Where the heavier nuclei go in HeH₅⁶⁺ as a piece of the simple cubic lattice

Sites 1–6 are fixed at (0,0,1), (0,1,1), (1,1,0), (1,1,1), (2,0,1) and (2,1,1), in units of 1.6. Arrangement I has He on 1; II has He on 2; III has He on 3; IV has He on 4. The other sites hold protons. An electron in ℝ³ has H = −½Δ − Σ Zᵢ/rᵢ in atomic units, Zᵢ being the 6 charges and rᵢ its distances to them. How do I, II, III and IV rank by the ground energy E, and by E + U with the nuclear repulsion U?

Bounds are rounded outwards (lower ones down, upper ones up). Differences and the percentage come from the printed bounds.

First, each one's point group, its repulsion, and the upper bound from an atomic orbital exp(−Zᵢrᵢ) on the best site:
I (C₁): U = 6/1.6 + 5/√5.12 + 3/√7.68 + 3/3.2 + 3/√12.8 is in [8.818265, 8.818266]. Site 1 feels the potential 1/1.6 + 1/2.26 + 1/2.77 + 1/3.2 + 1/3.58 ≈ 2.02, and gives E ≤ −4.01.
II (C₁): U = 7/1.6 + 5/√5.12 + 2/√7.68 + 3/3.2 + 3/√12.8 is in [9.082422, 9.082423]. Site 2 feels the potential 2/1.6 + 1/2.26 + 1/3.2 + 1/3.58 ≈ 2.28, and gives E ≤ −4.27.
III (Cs): U = 6/1.6 + 6/√5.12 + 4/√7.68 + 2/3.2 + 2/√12.8 is in [9.029043, 9.029044]. Site 3 feels the potential 1/1.6 + 2/2.26 + 2/2.77 ≈ 2.23, and gives E ≤ −4.22.
IV (Cs): U = 8/1.6 + 6/√5.12 + 2/√7.68 + 2/3.2 + 2/√12.8 is in [9.557355, 9.557356]. Site 4 feels the potential 3/1.6 + 2/2.26 ≈ 2.76, and gives E ≤ −4.74.

By Lieb's monotonicity theorem, E can't fall if none of the 15 distances shrinks. No matching of equal nuclei does that for any two of I, II, III and IV.

Write E = −k²/2. Relative to −½Δ + k²/2, each k/rᵢ has the eigenvalue 1/n on the nth shell of Sturmians (hydrogen orbitals with exponent k) about its site. Raising these to 1/(N+1) past shell N can only strengthen the attraction, and dropping them only weaken it, so finite matrices enclose E (Birman–Schwinger). The table has these enclosures, and how many of the 6 pairs they order.
N | I | II | III | IV | by E | by E+U | time
2 | [−6.74, −2.58] | [−6.75, −2.76] | [−6.74, −2.69] | [−6.75, −2.94] | 0 | 0 | 0.2 s
4 | [−4.73, −3.60] | [−4.89, −3.82] | [−4.80, −3.84] | [−5.08, −4.26] | 0 | 0 | 0.2 s
6 | [−4.31, −3.94] | [−4.54, −4.18] | [−4.49, −4.22] | [−4.88, −4.66] | 3 | 0 | 0.7 s
8 | [−4.22, −4.04] | [−4.46, −4.30] | [−4.42, −4.29] | [−4.825, −4.729] | 5 | 0 | 3.2 s

N = 8 leaves open II/III in E, and I/II, I/III, I/IV, II/III, II/IV, III/IV in E + U. The ground state is invariant under its point group, and the same shells give a floor ρ under the second invariant level. So an invariant Gaussian trial function with variance σ² has Temple's E ≥ ⟨H⟩ − σ²/(ρ − ⟨H⟩).
I: 678 functions (45 s) give E ≤ ⟨H⟩ ≤ −4.142275 and σ² ≤ 0.000104; with ρ = −3.61, E(I) ≥ −4.142275 − 0.000104/0.532275 ≥ −4.14248.
II: 678 functions (47 s) give E ≤ ⟨H⟩ ≤ −4.395276 and σ² ≤ 0.000113; with ρ = −3.58, E(II) ≥ −4.395276 − 0.000113/0.815276 ≥ −4.39542.
III: 390 functions (29 s) give E ≤ ⟨H⟩ ≤ −4.365318 and σ² ≤ 9.90×10⁻⁵; with ρ = −3.53, E(III) ≥ −4.365318 − 9.90×10⁻⁵/0.835318 ≥ −4.36544.
IV: 390 functions (26 s) give E ≤ ⟨H⟩ ≤ −4.7870262 and σ² ≤ 0.000154; with ρ = −3.16, E(IV) ≥ −4.7870262 − 0.000154/1.6270262 ≥ −4.787121.

With the best bounds above, the differences in E are II − IV in [0.39160, 0.39185], III − II in [0.02983, 0.03011] and I − III in [0.22283, 0.22317]. So IV < II < III < I. The widest enclosure is 0.032% of the least difference between IV and I, 0.6445462. The differences in E + U are I − III in [0.01205, 0.01239], II − I in [0.01101, 0.01137] and IV − II in [0.08308, 0.08333]. So III < I < II < IV. III beats I although its nuclei repel more.